A characteristic polynomial for hard-core bosons on a trigonal bipyramid

The bonds ⟨ij⟩ are 1–2, 1–3, 1–4, 1–5, 2–3, 2–4, 2–5, 3–4, 3–5. N bosons, at most one to a site, have H = Σ [V nᵢnⱼ − t(bᵢ†bⱼ + bⱼ†bᵢ)]. Enclose the lowest eigenvalue E₀ for
  (a) N = 2; t = 1 on 1–2, 1–3, 2–3 and 2 elsewhere; V = 8 on 1–2, 1–3, 2–3 and 6 elsewhere
  (b) N = 2; t = 3; V = −2 on 1–2, 1–3, 2–3 and 3 elsewhere
  (c) N = 2; t = 2; V = −1

Bounds are rounded outwards (lower ones down, upper ones up). Percentages come from the rounded numbers as printed.

(a) No off-diagonal element is positive, so by Perron–Frobenius some ground state is nonnegative and has every symmetry. Up to the site permutations (1 2 3), (1 2) and (4 5), the amplitudes (with their weights) are ψ₁ on 11000 (3), ψ₂ on 10010 (6), ψ₃ on 00011 (1). The weight w counts the configurations that share an amplitude. H is symmetric for the squared norm Σ wψ², and ⟨H⟩ = Σ wψ(Hψ)/Σ wψ². On the amplitudes, H acts as
  (Hψ)₁ = 6ψ₁ − 8ψ₂
  (Hψ)₂ = −4ψ₁ + 4ψ₂ − 2ψ₃
  (Hψ)₃ = −12ψ₂
The sums of the principal minors, size by size, are 6 + 4 = 10; −8 − 24 = −32; −144. So q(x) = det(x − H) = x³ − 10x² − 32x + 144.

Expand about a whole number just below the spectrum: q(−5 + u) = u³ − 25u² + 143u − 71. The roots u are real because H is Hermitian, and positive because the signs alternate. With cₖ the coefficient of uᵏ, Σ 1/u = −c₁/c₀ and Σ 1/u² = (c₁² − 2c₀c₂)/c₀², and each sum exceeds the term of the lowest root. Σ 1/u = 143/71 gives E₀ ≥ −4.5035 (Newton's step), and Σ 1/u² = (143² − 2·71·25)/71² gives E₀ ≥ −5 + 71/√16899 ≥ −4.4539. The quotient of the sums is a weighted mean of the roots, so E₀ ≤ −5 + 143·71/16899 ≤ −4.3991. The trial state ψ = (3, 4, 11) has Hψ = (−14, −18, −48) and ⟨H⟩ = (−126 − 432 − 528)/(27 + 96 + 121) = −543/122 ≤ −4.4508.

Hence −4.4539 ≤ E₀ ≤ −4.4508, a gap of 0.070% of the trial energy's depth below the best unsymmetrized configuration (at 0). Numerically (uncertified) E₀ ≈ −4.45218, so the lower bound has 55% of the slack.

(b) Now
  (Hψ)₁ = −8ψ₁ − 12ψ₂
  (Hψ)₂ = −6ψ₁ − 3ψ₂ − 3ψ₃
  (Hψ)₃ = −18ψ₂
The minors add to −8 − 3 = −11; −48 − 54 = −102; 432. So q(x) = x³ + 11x² − 102x − 432.

Now q(−16 + u) = u³ − 37u² + 314u − 80. Σ 1/u = 157/40 gives E₀ ≥ −15.7453, and Σ 1/u² = (314² − 2·80·37)/80² gives E₀ ≥ −16 + 80/√92676 ≥ −15.7373. Their quotient gives E₀ ≤ −16 + 314·80/92676 ≤ −15.7289. The trial state ψ = (8, 5, 6) has Hψ = (−124, −81, −90) and ⟨H⟩ = (−2976 − 2430 − 540)/(192 + 150 + 36) = −991/63 ≤ −15.7301.

Hence −15.7373 ≤ E₀ ≤ −15.7301, a gap of 0.052% of the trial energy's depth below the best unsymmetrized configuration (at −2). Numerically E₀ ≈ −15.73714, so the upper bound has 98% of the slack.

(c) Now
  (Hψ)₁ = −5ψ₁ − 8ψ₂
  (Hψ)₂ = −4ψ₁ − 5ψ₂ − 2ψ₃
  (Hψ)₃ = −12ψ₂
The minors add to −5 − 5 = −10; −7 − 24 = −31; 120. So q(x) = x³ + 10x² − 31x − 120.

Now q(−12 + u) = u³ − 26u² + 161u − 36. Σ 1/u = 161/36 gives E₀ ≥ −11.7764, and Σ 1/u² = (161² − 2·36·26)/36² gives E₀ ≥ −12 + 36/√24049 ≥ −11.7679. Their quotient gives E₀ ≤ −12 + 161·36/24049 ≤ −11.7589. The trial state ψ = (5, 4, 4) has Hψ = (−57, −48, −48) and ⟨H⟩ = (−855 − 1152 − 192)/(75 + 96 + 16) = −2199/187 ≤ −11.7593.

Hence −11.7679 ≤ E₀ ≤ −11.7593, a gap of 0.080% of the trial energy's depth below the best unsymmetrized configuration (at −1). Numerically E₀ ≈ −11.76777, so the upper bound has 98% of the slack.